Ternary alloy on the triangular lattice: how to share the energy among clusters

The infinite triangular lattice consists of the integer points (x, y), with metric R² = x² + xy + y². Each site holds an atom X, Y or Z. An X or Y has the energy −μ, and a pair of them has V, labelled by its symmetry class and species. Z has no energy.

class | R² | example | pairs per site
1 | 1 | (0,0) to (1,0) | 3
2 | 3 | (0,0) to (1,1) | 3

Bound the ground-state energy per site, E₀, for (V₁_XX, V₁_YY, V₁_XY, V₂_XX, V₂_YY, V₂_XY, μ_X, μ_Y) = (5, 1, 3, 4, 3, −1, 7, 13), (5, 3, 3, 3, 3, −1, 6, 23) and (4, 4, −4, 1, 1, 1, 3, 4).

With θ and P the fractions of sites and of ordered pairs that hold those species, the energy per site is E = 3V₁_XX P₁_XX + 3V₁_YY P₁_YY + 6V₁_XY P₁_XY + 3V₂_XX P₂_XX + 3V₂_YY P₂_YY + 6V₂_XY P₂_XY − μ_X θ_X − μ_Y θ_Y. If a cluster's energy ε averages to E over its symmetry images, then E₀ ≥ min ε. Equal shares divide each coefficient by the number of such terms in the cluster. Optimized shares, from a linear program, move weight between terms that are congruent under the lattice's symmetries. Consistent marginals also allow differences of congruent products that are not in H, which average to zero too. Every bound is checked exactly on all states. The clusters need not be nested, and a site's letter also stands for its value.

sites | cluster | terms in θ_X, θ_Y, P₁_XX, P₁_YY, P₁_XY, P₂_XX, P₂_YY, P₂_XY | states up to symmetry
4 | a (1,−1), b (−1,0), c (0,0), d (0,1) | 4, 4, 3, 3, 6, 3, 3, 6 | 30
6 | a (1,0), b (2,0), c (0,1), d (2,1), e (0,2), f (1,2) | 6, 6, 6, 6, 12, 6, 6, 12 | 92
7 | a (1,0), b (2,0), c (0,1), d (1,1), e (2,1), f (0,2), g (1,2) | 7, 7, 12, 12, 24, 6, 6, 12 | 276

The 4-site cluster can be checked by hand. The table below lists its states up to symmetry, with their sums of the terms in θ_X, θ_Y, P₁_XX, P₁_YY, P₁_XY, P₂_XX, P₂_YY, P₂_XY, and their energies.
For (5, 1, 3, 4, 3, −1, 7, 13), equal shares for (θ_X, θ_Y, P₁_XX, P₁_YY, P₁_XY, P₂_XX, P₂_YY, P₂_XY) are (−7/4, −13/4, 5, 1, 3, 4, 3, −1), which gives ε₁ ≥ −29/4. Adding (37/28)(aˣ + bˣ + dˣ) − (111/28)cˣ + (3/28)(aʸ + bʸ + dʸ) − (9/28)cʸ + (1/7)(aʸcˣ + bʸcˣ + cˣdʸ) − (1/7)(aˣcʸ + bˣcʸ + cʸdˣ) (aˣ is 1 if a holds X, and otherwise 0), which averages to 0, gives ε₁′ ≥ −40/7.
For (5, 3, 3, 3, 3, −1, 6, 23), equal shares are (−3/2, −23/4, 5, 3, 3, 3, 3, −1), which gives ε₂ ≥ −12. Adding (5/2)(aˣ + bˣ + dˣ) − (15/2)cˣ + (1/4)(aʸ + bʸ + dʸ) − (3/4)cʸ + (5/2)(aʸcˣ + bʸcˣ + cˣdʸ) − (5/2)(aˣcʸ + bˣcʸ + cʸdˣ), which averages to 0, gives ε₂′ ≥ −9.
For (4, 4, −4, 1, 1, 1, 3, 4), equal shares are (−3/4, −1, 4, 4, −4, 1, 1, 1), which gives ε₃ ≥ −51/4. Adding (1/12)(aʸcˣ + bʸcˣ + cˣdʸ) − (1/12)(aˣcʸ + bˣcʸ + cʸdˣ), which averages to 0, gives ε₃′ ≥ −25/2.

abcd | sums of its terms | 4ε₁ | 7ε₁′ | 4ε₂ | 2ε₂′ | 4ε₃ | 12ε₃′
ZZZZ | 0, 0, 0, 0, 0, 0, 0, 0 | 0 | 0 | 0 | 0 | 0 | 0
ZZZX | 1, 0, 0, 0, 0, 0, 0, 0 | −7 | −3 | −6 | 2 | −3 | −9
ZZZY | 0, 1, 0, 0, 0, 0, 0, 0 | −13 | −22 | −23 | −11 | −4 | −12
ZZXZ | 1, 0, 0, 0, 0, 0, 0, 0 | −7 | −40 | −6 | −18 | −3 | −9
ZZXX | 2, 0, 1, 0, 0, 0, 0, 0 | 6 | −8 | 8 | −6 | 10 | 30
ZZXY | 1, 1, 0, 0, 1, 0, 0, 0 | −8 | −40 | −17 | −18 | −23 | −68
ZZYZ | 0, 1, 0, 0, 0, 0, 0, 0 | −13 | −25 | −23 | −13 | −4 | −12
ZZYX | 1, 1, 0, 0, 1, 0, 0, 0 | −8 | −8 | −17 | −10 | −23 | −70
ZZYY | 0, 2, 0, 1, 0, 0, 0, 0 | −22 | −40 | −34 | −18 | 8 | 24
ZXZX | 2, 0, 0, 0, 0, 1, 0, 0 | 2 | 22 | 0 | 10 | −2 | −6
ZXZY | 1, 1, 0, 0, 0, 0, 0, 1 | −24 | −32 | −33 | −11 | −3 | −9
ZXXX | 3, 0, 2, 0, 0, 1, 0, 0 | 35 | 52 | 34 | 12 | 27 | 81
ZXXY | 2, 1, 1, 0, 1, 0, 0, 1 | 1 | −15 | −7 | −8 | −6 | −17
ZXYX | 2, 1, 0, 0, 2, 1, 0, 0 | 13 | 37 | 1 | −1 | −38 | −116
ZXYY | 1, 2, 0, 1, 1, 0, 0, 1 | −21 | −30 | −32 | −17 | −7 | −22
ZYZY | 0, 2, 0, 0, 0, 0, 1, 0 | −14 | −23 | −34 | −16 | −4 | −12
ZYXY | 1, 2, 0, 0, 2, 0, 1, 0 | 3 | −19 | −16 | −12 | −39 | −115
ZYYY | 0, 3, 0, 2, 0, 0, 1, 0 | −19 | −34 | −33 | −17 | 24 | 72
XXZX | 3, 0, 0, 0, 0, 3, 0, 0 | 27 | 75 | 18 | 24 | 3 | 9
XXZY | 2, 1, 0, 0, 0, 1, 0, 2 | −19 | −14 | −31 | −5 | 2 | 6
XXXX | 4, 0, 3, 0, 0, 3, 0, 0 | 80 | 140 | 72 | 36 | 48 | 144
XXXY | 3, 1, 2, 0, 1, 1, 0, 2 | 26 | 38 | 15 | 8 | 15 | 46
XXYX | 3, 1, 0, 0, 3, 3, 0, 0 | 50 | 110 | 31 | 14 | −49 | −150
XXYY | 2, 2, 0, 1, 2, 1, 0, 2 | −4 | 8 | −18 | −10 | −18 | −56
XYZY | 1, 2, 0, 0, 0, 0, 1, 2 | −29 | −40 | −48 | −18 | 1 | 3
XYXY | 2, 2, 1, 0, 2, 0, 1, 2 | 8 | −1 | −10 | −4 | −18 | −52
XYYY | 1, 3, 0, 2, 1, 0, 1, 2 | −22 | −31 | −35 | −18 | 13 | 38
YYZY | 0, 3, 0, 0, 0, 0, 3, 0 | −3 | −3 | −33 | −15 | 0 | 0
YYXY | 1, 3, 0, 0, 3, 0, 3, 0 | 26 | 23 | −3 | 0 | −51 | −150
YYYY | 0, 4, 0, 3, 0, 0, 3, 0 | −4 | −7 | −20 | −10 | 44 | 132

For (5, 1, 3, 4, 3, −1, 7, 13), take species X at (0,0); species Y at (0,1), (1,1), (0,2), (2,2); otherwise species Z, with periods (3,0), (0,3) (9-site 3×3 cell). Its moments (θ_X, θ_Y, P₁_XX, P₁_YY, P₁_XY, P₂_XX, P₂_YY, P₂_XY) are (1/9, 4/9, 0, 5/27, 1/27, 0, 1/9, 1/9), so E₀ ≤ −5. The table gives a lowest state of each cluster under equal shares, and its lower bounds. Gaps, in brackets, are relative to the ordering energy (a uniformly random configuration’s energy minus this one’s), −1 + 5 = 4. An entry “same” repeats the bound to its left.

sites | lowest state | equal | optimized | marginals
4 | XYZY | −29/4 (56%) | −40/7 (18%) | same
6 | ZXYZYY | −37/6 (29%) | same | same
7 | ZXYYZYY | −83/14 (23%) | −103/20 (3.8%) | −5

So E₀ = −5. On 4 sites equal shares pick XYZY, which, averaged over the cluster's symmetries, gives ⟨cˣ⟩ = 0 but ⟨aˣ⟩ = 1/3, although these are congruent. On 7 sites optimized shares still allow ZZYXYZZ (3/20), ZZYYYZZ (3/20), ZXYZZYY (1/5), ZXYZYXY (1/5) and ZXYYZYY (3/10), which give ⟨aʸdˣeʸ⟩ = 0 but ⟨aʸbˣeʸ⟩ = 1/30.

For (5, 3, 3, 3, 3, −1, 6, 23), take species X where 3x − y ≡ 0 mod 12; species Z for 1, 3, 9, 11; otherwise species Y (12-site cell). Its moments are (1/12, 7/12, 0, 1/3, 1/36, 0, 1/4, 1/12), so E₀ ≤ −26/3. Gaps, in brackets, are relative to the ordering energy, −11/3 + 26/3 = 5. Consistent marginals gain nothing over optimized shares on these clusters.

sites | lowest state | equal | optimized
4 | XYZY | −12 (67%) | −9 (6.7%)
6 | ZYYYYZ | −28/3 (13%) | same
7 | XYYZYYX | −131/14 (14%) | −26/3

So E₀ = −26/3.

For (4, 4, −4, 1, 1, 1, 3, 4), take species Z at (0,0), (0,2); species X at (2,0), (0,1), (3,1), (1,2); otherwise species Y, with periods (2,2), (−2,4) (12-site 2√3×2√3 cell). Its moments are (1/3, 1/2, 0, 1/6, 1/4, 1/3, 1/3, 0), so E₀ ≤ −5. Gaps, in brackets, are relative to the ordering energy, −1 + 5 = 4. Consistent marginals gain nothing over optimized shares on these clusters.

sites | lowest state | equal | optimized
4 | YYXY | −51/4 (194%) | −25/2 (188%)
6 | XYYXXY | −25/2 (188%) | same
7 | XYYYXXY | −46/7 (39%) | −5

So E₀ = −5. On 4 sites equal shares pick YYXY, which gives ⟨aˣcʸ⟩ = 0 but ⟨aʸcˣ⟩ = 1.

The linear programs for the two largest clusters took 0.04 s on 6 sites and 0.1 s on 7 sites.